Intermediate Hamiltonians for an ion with a frozen exponential core

In the continuum in three dimensions, H = −½∇² + V(r) in atomic units, with V(r) = −3/r − 2(1/r + 1)e^(−2r). Bound the lowest level E with ℓ = 0 and with ℓ = 1, by splitting off a solvable Coulomb Hamiltonian H₀ and projecting the rest on N functions. Errors, in brackets, are relative to the binding energy.

Bounds are rounded outwards (lower ones down, upper ones up), and the Sturmians' κ and Z in the safe direction. Errors come from the printed numbers.

Write H = H₀ + W with W > 0. By Cauchy–Schwarz, W ≥ Σ|i⟩(B⁻¹)ᵢⱼ⟨j| for any N functions, where Bᵢⱼ = ⟨i|1/W|j⟩. Bazley takes H₀'s lowest eigenstates, so the levels are bounded below by those of an N×N matrix, but capped at the first level of H₀ that is left out. Ritz's upper bound uses ⟨i|W|j⟩ in place of B⁻¹. Integrals and eigenvalues are enclosed in interval arithmetic, and errors are measured from the middle of a validated node count's interval. The tables give that matrix's lowest eigenvalue, the cap, and the resulting bounds.

For ℓ = 0, −10.6026458 < E < −10.6026457, and the next level is between −1.79933 and −1.79932. The base potential −5/r leaves W = 2/r + (−2/r − 2)e^(−2r). H₀'s levels begin −12.5, −25/8 and −25/18, and its first two reduced radial functions are r e^(−5r) and (1 − 5r/2)r e^(−5r/2). In the first, ⟨1/W⟩ ≈ 0.528286, whose inverse 1.89291 replaces ⟨W⟩ = 205/108 ≈ 1.89815. For N = 2, with normalized functions, B ≈ [[0.528286, −0.0222666], [−0.0222666, 0.767401]] and B⁻¹ ≈ [[1.89523, 0.0549913], [0.0549913, 1.30470]].
N | matrix's lowest | cap | lower | Ritz | lower, next level
1 | −10.60709 | −25/8 | −10.6071 (0.042%) | −10.60185 (0.0075%) | −3.13 (74%)
2 | −10.60511 | −25/18 | −10.6052 (0.024%) | −10.60234 (0.0029%) | −1.820 (1.1%)
3 | −10.60475 | −25/32 | −10.6048 (0.020%) | −10.60241 (0.0022%) | −1.812 (0.70%)
4 | −10.60462 | −0.5 | −10.6047 (0.019%) | −10.60243 (0.0020%) | −1.8090 (0.54%)
6 | −10.60452 | −25/98 | −10.6046 (0.018%) | −10.60245 (0.0018%) | −1.8075 (0.45%)

Bound Coulomb states are not complete, but the Sturmians Sₙ, which are r e^(−κr) times Laguerre polynomials orthonormal in the weight 1/r, are. With a base −Z/r, they make H₀ + ½κ² diagonal, with entries κ(n + 1) − Z for n = 0, 1, …. Projecting W on Sₙ/r then proves E ≥ −½κ² if that diagonal plus B⁻¹ is positive, and no omitted entry is negative. Any Z ≥ 5 keeps W positive, and Z is taken about as large as the omitted entries allow. The Ritz column uses its own κ, at which −½κ² is its result. For N = 1, κ = 4.60518 and Z = 9.2 give the entries −4.59482 and 0.01036, and B⁻¹ ≈ 4.5948263 lifts the first to 6.3×10⁻⁶. For N = 2, κ = 4.6049215 and Z = 13.8 give the entries −9.1950785, −4.590157 and 0.0147645. Then B ≈ [[0.10867412644, 0.0029971987899], [0.0029971987899, 0.10514914957]], and the sum [[0.0139833989, −0.262497503], [−0.262497503, 4.92762570]] has determinant 1.7×10⁻⁸.
N | κ | Z | lower | Sturmian Ritz | time
1 | 4.60518 | 9.2 | −10.6039 (0.012%) | −10.529 (0.69%) | 40 ms
2 | 4.6049215 | 13.8 | −10.6026511 (0.000050%) | −10.6015 (0.011%) | 0.1 s
From below, one Sturmian beats the best result with six bound states.

For ℓ = 1, −1.6836475 < E < −1.6836474, and the next level is between −0.61140 and −0.61139. With the base −5/r, H₀'s levels begin −25/8, −25/18 and −25/32, and its first two reduced radial functions are r²e^(−5r/2) and (1 − 5r/6)r²e^(−5r/3). In the first, ⟨1/W⟩ ≈ 0.701626, whose inverse 1.42526 replaces ⟨W⟩ = 24830/16807 ≈ 1.47736. For N = 2, with normalized functions, B ≈ [[0.70162559, −0.12520118], [−0.12520118, 1.3092736]] and B⁻¹ ≈ [[1.450004, 0.1386588], [0.1386588, 0.7770417]].
N | matrix's lowest | cap | lower | Ritz | lower, next level
1 | −1.6997 | −25/18 | −1.700 (0.97%) | −1.647 (2.2%) | −1.389 (127%)
2 | −1.69278 | −25/32 | −1.6928 (0.54%) | −1.6775 (0.37%) | −0.782 (28%)
3 | −1.69089 | −0.5 | −1.6909 (0.43%) | −1.6799 (0.22%) | −0.6157 (0.70%)
4 | −1.69011 | −25/72 | −1.6902 (0.39%) | −1.6807 (0.18%) | −0.6154 (0.66%)
6 | −1.68946 | −25/128 | −1.6895 (0.35%) | −1.6813 (0.14%) | −0.6150 (0.59%)

With Sturmians, the entries are κ(n + 2) − Z. For N = 1, κ = 1.847 and Z = 5.53 give the entries −1.836 and 0.011, and B⁻¹ ≈ 1.83696 lifts the first to 0.00096. For N = 2, κ = 1.83592 and Z = 7.3 give the entries −3.62816, −1.79224 and 0.04368. Then B ≈ [[0.273252354, 0.0261923941], [0.0261923941, 0.268398236]], and the sum [[0.06601689, −0.3605066], [−0.3605066, 1.968748]] has determinant 5.6×10⁻⁶.
N | κ | Z | lower | Sturmian Ritz | time
1 | 1.847 | 5.53 | −1.706 (1.3%) | −1.603 (4.8%) | 40 ms
2 | 1.83592 | 7.3 | −1.6854 (0.10%) | −1.669 (0.87%) | 90 ms
3 | 1.835112 | 9.1 | −1.68382 (0.010%) | −1.6812 (0.15%) | 0.2 s
4 | 1.8350261 | 11 | −1.683661 (0.00080%) | −1.68328 (0.022%) | 0.2 s
From below, two Sturmians beat the best result with six bound states.